Sturm sequences for two spins 3 in opposite fields

Two spins 3 with total Sᶻ = 0 have H = JS₁ᶻS₂ᶻ + b(S₁ᶻ − S₂ᶻ) + g(S₁⁺S₂⁻ + h.c.). Enclose the two lowest levels E₀ and E₁ for
  (a) J = 1, b = −6, g = 1
  (b) J = 2, b = 8, g = 1
  (c) J = −1, b = 8, g = 1
  (d) J = −2, b = −3, g = 1

Bounds are rounded outwards (lower ones down, upper ones up). Percentages come from the rounded numbers as printed, and are rounded up.

(a) In the states with S₁ᶻ = k − 3, for k = 0 to 6, H is tridiagonal, and the squared element from k to k + 1 is cₖ = g²(k + 1)²(6 − k)². The diagonal is d = (27, 20, 11, 0, −13, −28, −45), and c = (36, 100, 144, 144, 100, 36). With √c ≤ (6, 10, 12, 12, 10, 6), Gershgorin gives E₀ ≥ −51. Gaussian elimination writes H − E as a sum of squares, weighted by the pivots q₀ = d₀ − E and qₖ₊₁ = dₖ₊₁ − E − cₖ/qₖ. By Sylvester's law of inertia, as many are negative as there are levels below E. They are exact fractions, shown rounded:
E | pivots (rounded) | levels below E
−47.3 | 74.30, 66.82, 56.80, 44.76, 31.08, 16.08, 0.06 | 0
−47.2 | 74.20, 66.71, 56.70, 44.66, 30.98, 15.97, −0.05 | 1
−32.3 | 59.30, 51.69, 41.37, 28.82, 14.30, −2.69, 0.68 | 1
−32.2 | 59.20, 51.59, 41.26, 28.71, 14.18, −2.85, −0.17 | 2
So −47.3 < E₀ < −47.2 and −32.3 < E₁ < −32.2. E₁ − E₀ is 15 to within 0.7%.

(b) The diagonal is d = (−66, −40, −18, 0, 14, 24, 30), and c = (36, 100, 144, 144, 100, 36). With √c ≤ (6, 10, 12, 12, 10, 6), Gershgorin gives E₀ ≥ −72.
E | pivots (rounded) | levels below E
−67.5 | 1.50, 3.50, 20.93, 60.62, 79.12, 90.24, 97.10 | 0
−67.4 | 1.40, 1.69, −9.92, 81.91, 79.64, 90.14, 97.00 | 1
−43.1 | −22.90, 4.67, 3.70, 4.14, 22.32, 62.62, 72.53 | 1
−43 | −23.00, 4.57, 3.10, −3.52, 97.87, 65.98, 72.45 | 2
So −67.5 < E₀ < −67.4 and −43.1 < E₁ < −43. E₁ − E₀ is 24.4 to within 0.5%.

(c) The diagonal is d = (−39, −28, −15, 0, 17, 36, 57), and c = (36, 100, 144, 144, 100, 36). With √c ≤ (6, 10, 12, 12, 10, 6), Gershgorin gives E₀ ≥ −45.
E | pivots (rounded) | levels below E
−42.5 | 3.50, 4.21, 3.77, 4.32, 26.13, 74.67, 99.02 | 0
−42.4 | 3.40, 3.81, 1.17, −81.16, 61.17, 76.77, 98.93 | 1
−31.7 | −7.30, 8.63, 5.11, 3.54, 8.08, 55.32, 88.05 | 1
−31.6 | −7.40, 8.46, 4.79, 1.52, −46.44, 69.75, 88.08 | 2
So −42.5 < E₀ < −42.4 and −31.7 < E₁ < −31.6. E₁ − E₀ is 10.8 to within 1.0%.

(d) The diagonal is d = (36, 20, 8, 0, −4, −4, 0), and c = (36, 100, 144, 144, 100, 36). With √c ≤ (6, 10, 12, 12, 10, 6), Gershgorin gives E₀ ≥ −26.
E | pivots (rounded) | levels below E
−20.5 | 56.50, 39.86, 25.99, 14.96, 6.87, 1.95, 2.06 | 0
−20.4 | 56.40, 39.76, 25.89, 14.84, 6.69, 1.46, −4.22 | 1
−9.1 | 45.10, 28.30, 13.57, −1.51, 100.20, 4.10, 0.32 | 1
−9 | 45.00, 28.20, 13.45, −1.70, 89.55, 3.88, −0.27 | 2
So −20.5 < E₀ < −20.4 and −9.1 < E₁ < −9. E₁ − E₀ is 11.4 to within 0.9%.